Order of two Bloch levels at Y in an orthorhombic lattice with space group Pnma

A particle in the infinite continuum has H = −∇² + V, with

V = −0.8 C₁ + 0.8 C₂ − 0.8 C₃
C₁ = cos x cos z
C₂ = sin y sin z
C₃ = sin 2x sin z

The coordinates are the phases bᵢ·r of the cell's reciprocal basis, so ∇² = ∂x² + 1.5∂y² + 0.5∂z², with energies in units of ħ²b₁²/2m. Reciprocal vectors G = (h, j, l) have integer entries, and |G|² = h² + 1.5j² + 0.5l².

At Bloch vector k = (0, 1/2, 0), sector A is even under (x, y, z) → (−x, −y, −z) and (x + π, y, −z + π). Sector B is even under (x + π, −y + π, −z + π), and odd under (x, −y + π, z). Bound their lowest levels, E_A and E_B, and Δ = E_B − E_A.

Bounds are rounded outwards (lower ones down, upper ones up). Percentages and bounds on Δ come from the printed numbers.

Term by term V ≥ −(0.8×1 + 0.8×1 + 0.8×1) = −2.4, and subdividing the cell proves V ≥ v = −1.71.

Sector A has symmetrized waves of kinetic energy 0.375, 0.875, 1.875, …, of which 16 are needed.

function | kinetic energy t | mean square
f₁ = cos(y/2) | 0.375 | 1/2
f₂ = sin(y/2) sin z | 0.875 | 1/4
f₃ = cos(x + y/2) cos z | 1.875 | 1/4
f₄ = cos(x − y/2) cos z | 1.875 | 1/4
f₅ = cos(y/2) cos 2z | 2.375 | 1/4
f₆ = sin(x + y/2) sin 2z | 3.375 | 1/4
f₇ = sin(x − y/2) sin 2z | 3.375 | 1/4
f₈ = cos(3y/2) | 3.375 | 1/2
f₉ = sin(3y/2) sin z | 3.875 | 1/4
f₁₀ = cos(2x + y/2) | 4.375 | 1/2
f₁₁ = cos(2x − y/2) | 4.375 | 1/2
f₁₂ = sin(2x + y/2) sin z | 4.875 | 1/4
f₁₃ = sin(2x − y/2) sin z | 4.875 | 1/4
f₁₄ = cos(3y/2) cos 2z | 5.375 | 1/4
f₁₅ = cos(2x + y/2) cos 2z | 6.375 | 1/4
f₁₆ = cos(2x − y/2) cos 2z | 6.375 | 1/4

C₁f₁ = (1/2) f₃ + (1/2) f₄
C₂f₁ = (1/2) f₂ + (1/2) f₉
C₃f₁ = (1/2) f₁₂ + (1/2) f₁₃
Vf₁ = 0.4 f₂ − 0.4 f₃ − 0.4 f₄ + 0.4 f₉ − 0.4 f₁₂ − 0.4 f₁₃
C₁f₂ = (1/4) f₆ − (1/4) f₇
C₂f₂ = (1/4) f₁ − (1/4) f₅ − (1/4) f₈ + (1/4) f₁₄
C₃f₂ = −(1/4) f₁₀ + (1/4) f₁₁ + (1/4) f₁₅ − (1/4) f₁₆
Vf₂ = 0.2 f₁ − 0.2 f₅ − 0.2 f₆ + 0.2 f₇ − 0.2 f₈ + 0.2 f₁₀ − 0.2 f₁₁ + 0.2 f₁₄ − 0.2 f₁₅ + 0.2 f₁₆

So f₁ has energy θ = 0.375, and squared couplings (after normalization) w₂ = 0.4²/2 = 0.08, w₃ = 0.4²/2 = 0.08, w₄ = 0.4²/2 = 0.08, w₉ = 0.4²/2 = 0.08, w₁₂ = 0.4²/2 = 0.08 and w₁₃ = 0.4²/2 = 0.08. Orthogonal to f₁ and f₂, H ≥ t + v ≥ 1.875 − 1.71 = 0.165. So E = −0.22 is a lower bound if the Schur complement of H − E on f₁ and f₂ is nonnegative. Each other function lowers that by at most the product of its couplings over t + v − E, which leaves 1/2 × [[a, b], [b, c]], with
a = 0.595 − 0.16/0.385 − 0.08/2.385 − 0.16/3.385 ≥ 0.098
c = 0.5475 − 0.02/0.885 − 0.08/1.885 − 0.08/2.885 − 0.02/3.885 − 0.04/4.885 ≥ 0.441
b = 0.2
As a > 0 and ac ≥ b², E_A ≥ −0.22. From above, f₁ + u f₂ has energy (0.375 + 0.4 u + 0.4375 u²)/(1 + 0.5 u²), and u = −0.64 gives E_A ≤ 0.25.

Sector B starts at t = 0.875, 1.375, 1.375, …, of which 13 are needed.

function | t | mean square
g₁ = cos(y/2) cos z − sin(y/2) cos z | 0.875 | 1/2
g₂ = cos(x + y/2) + sin(x − y/2) | 1.375 | 1
g₃ = sin(x + y/2) − cos(x − y/2) | 1.375 | 1
g₄ = cos(x + y/2) sin z + sin(x − y/2) sin z | 1.875 | 1/2
g₅ = cos(y/2) sin 2z − sin(y/2) sin 2z | 2.375 | 1/2
g₆ = cos(x + y/2) cos 2z + sin(x − y/2) cos 2z | 3.375 | 1/2
g₇ = sin(x + y/2) cos 2z − cos(x − y/2) cos 2z | 3.375 | 1/2
g₈ = cos(2x + y/2) cos z + sin(2x − y/2) cos z | 4.875 | 1/2
g₉ = sin(x + 3y/2) sin z + cos(x − 3y/2) sin z | 4.875 | 1/2
g₁₀ = cos(3y/2) sin 2z + sin(3y/2) sin 2z | 5.375 | 1/2
g₁₁ = sin(2x + y/2) sin 2z − cos(2x − y/2) sin 2z | 6.375 | 1/2
g₁₂ = cos(2x + y/2) sin 2z + sin(2x − y/2) sin 2z | 6.375 | 1/2
g₁₃ = sin(3x + y/2) sin z − cos(3x − y/2) sin z | 9.875 | 1/2

C₁g₁ = (1/4) g₂ − (1/4) g₃ + (1/4) g₆ − (1/4) g₇
C₂g₁ = −(1/4) g₅ + (1/4) g₁₀
C₃g₁ = (1/4) g₁₁ + (1/4) g₁₂
Vg₁ = −0.2 g₂ + 0.2 g₃ − 0.2 g₅ − 0.2 g₆ + 0.2 g₇ + 0.2 g₁₀ − 0.2 g₁₁ − 0.2 g₁₂
C₁g₂ = (1/2) g₁ + (1/2) g₈
C₂g₂ = −(1/2) g₄ + (1/2) g₉
C₃g₂ = (1/2) g₄ + (1/2) g₁₃
Vg₂ = −0.4 g₁ − 0.8 g₄ − 0.4 g₈ + 0.4 g₉ − 0.4 g₁₃

Here θ = 0.875, and w₂ = 0.2²×2 = 0.08, w₃ = 0.2²×2 = 0.08, w₅ = 0.2² = 0.04, w₆ = 0.2² = 0.04, w₇ = 0.2² = 0.04, w₁₀ = 0.2² = 0.04, w₁₁ = 0.2² = 0.04 and w₁₂ = 0.2² = 0.04. Keeping g₁ and g₂, with E = −0.41 below 1.375 − 1.71:
a = 1.285 − 0.08/0.075 − 0.04/1.075 − 0.08/2.075 − 0.04/4.075 − 0.08/5.075 ≥ 0.116
c = 3.57 − 0.64/0.575 − 0.32/3.575 − 0.16/8.575 ≥ 2.348
b = −0.4
As a > 0 and ac ≥ b², E_B ≥ −0.41. From above, g₁ + u g₂ has energy (0.875 − 0.8 u + 2.75 u²)/(1 + 2 u²), and u = 0.32 gives E_B ≤ 0.75.

So far −0.66 ≤ Δ ≤ 0.97, which leaves the order open. Now let P project on a sector's n functions of least kinetic energy, listed above or not. Ritz's upper bound ignores the rest. Schur's lower bound keeps the couplings to them, but lowers V to −1.71 among them. Aronszajn's lowers W = V + 1.71 ≥ 0 to WP(PWP)⁻¹PW, and also bounds the second level, which Temple's inequality needs.

sector | n | Ritz (upper) | Schur | Aronszajn | Temple | (upper − best lower)/splitting | time
A | 1 | 0.38 | −0.91 | −0.86 | no bound | 279% | 5 ms
A | 4 | 0.17 | 0.05 | 0.06 | −0.60 | 25% | 5 ms
A | 9 | 0.140 | 0.078 | 0.082 | −0.150 | 13% | 6 ms
A | 23 | 0.0985 | 0.0969 | 0.0970 | 0.0831 | 0.34% | 7 ms
A | 55 | 0.097315 | 0.097215 | 0.097217 | 0.095370 | 0.022% | 13 ms
A | 124 | 0.09722449 | 0.09722425 | 0.09722425 | 0.09721661 | 5.4×10⁻⁵% | 34 ms
B | 1 | 0.88 | −0.47 | −0.38 | no bound | 283% | 4 ms
B | 3 | 0.66 | −0.09 | 0.08 | no bound | 130% | 5 ms
B | 8 | 0.577 | 0.527 | 0.530 | 0.167 | 11% | 5 ms
B | 19 | 0.559 | 0.536 | 0.538 | 0.343 | 4.7% | 7 ms
B | 42 | 0.54261 | 0.54219 | 0.54220 | 0.53404 | 0.092% | 11 ms
B | 97 | 0.5422584 | 0.5422506 | 0.5422507 | 0.5419431 | 0.0017% | 24 ms

Hence 0.44502621 ≤ Δ ≤ 0.44503415, and A is lower. Among all the levels at this k (uncertified), E_A is shared by bands 1 and 2 and E_B is shared by bands 3 and 4.

First-order perturbation theory gives Δ = 0.5. Second order gives 0.375 − 0.08/0.5 − 0.16/1.5 − 0.08/3.5 − 0.16/4.5 ≈ 0.050 for A, which is provably too low, by about 11% of |Δ|. For B it gives 0.875 − 0.16/0.5 − 0.04/1.5 − 0.08/2.5 − 0.04/4.5 − 0.08/5.5 ≈ 0.473, which is provably too low, by about 16% of |Δ|.

Against E_B ≈ 0.5423, at n = 8 the Ritz value, 0.5770, is 0.0347 too high and the Schur bound, 0.5277, is 0.0146 too low. The omitted part of the state has mean kinetic energy 5.7 and mean potential −0.4 (uncertified), where the bound assumes −1.71. Giving every omitted function the least of their kinetic energies, 3.875, makes the Schur bound 0.4711, which multiplies its error by 4.9. Using the floor −2.4 instead makes the Schur bound 0.5140, which multiplies its error by 1.9.